A Delsarte–Yudin test of the axes through a regular simplex with 24 vertices as a ground state of exp(−4r²) on ℝP²²

N = 24 undirected axes in ℝ²³ act as classical particles. Two at an angle θ have the distance r = sin θ. The energy E sums exp(−4r²) over all 276 pairs, and E₀ is its minimum. The candidate is the axes through the vectors in ℝ²⁴ with 1 entry 23 and 23 entries −1, normalized, in the hyperplane of zero sum.

Bounds are rounded outwards (lower ones down, upper ones up).

Each has squared length 552. Moving j of the positive entries, in C(1, j) C(23, j) ways, lowers the dot product by 576j, so the inner product of the unit vectors is 1 − (24/23)j. For axes these inner products are squared.

With t = cos²θ, a pair has f(t) = exp(4t − 4). The zonal polynomials of ℝP²² are P₁ = (23t − 1)/22, P₂ = (225t² − 50t + 1)/176, P₃ = (8091t³ − 3915t² + 405t − 5)/4576, … Decimals are calculated from unrounded values, and then rounded.
t | partners n | f | P₁ | P₂ | P₃
1/529 | 23 | 0.0184546564 | −1/23 | 1441/279841 | −0.00092840
So E/N = ½ Σ n f = 0.21222855. The candidate's structure factors S_k = 1 + Σ n P_k are S₁ = 0, S₂ = 13608/12167, S₃ = 0.97865, so it's a 1-design. Any configuration's S_k are sums of squares, and for h = Σ c_k P_k,
2E/N = 24c₀ − h(1) + Σ n (f − h) + Σ_(k≥1) c_k S_k.
A bound needs h ≤ f and c₁, c₂, … ≥ 0.

Equality needs h to touch f at the candidate's value of t, tangentially. That takes degree 1, which the design's strength covers. At t = 1/529, f = 0.0184546564 and f′ = 0.0738186254, so the tangent is h = 0.0215246181 + 0.07060912 P₁. The slack f − h = (t − 1/529)² f⁽²⁾(ξ)/2 is nonnegative, like every derivative of f.

Hence E₀/N ≥ (24c₀ − h(1))/2 ≈ (24 × 0.0215246181 − 0.0921337381)/2. Both slack sums vanish exactly on the candidate, so it is a ground state, and 0.2122285 ≤ E₀/N ≤ 0.2122286. Newton's products have no negative coefficient on P₁, P₂, …, so the proof works for every f with nonnegative derivatives: the candidate is universally optimal in Cohn and Kumar's sense.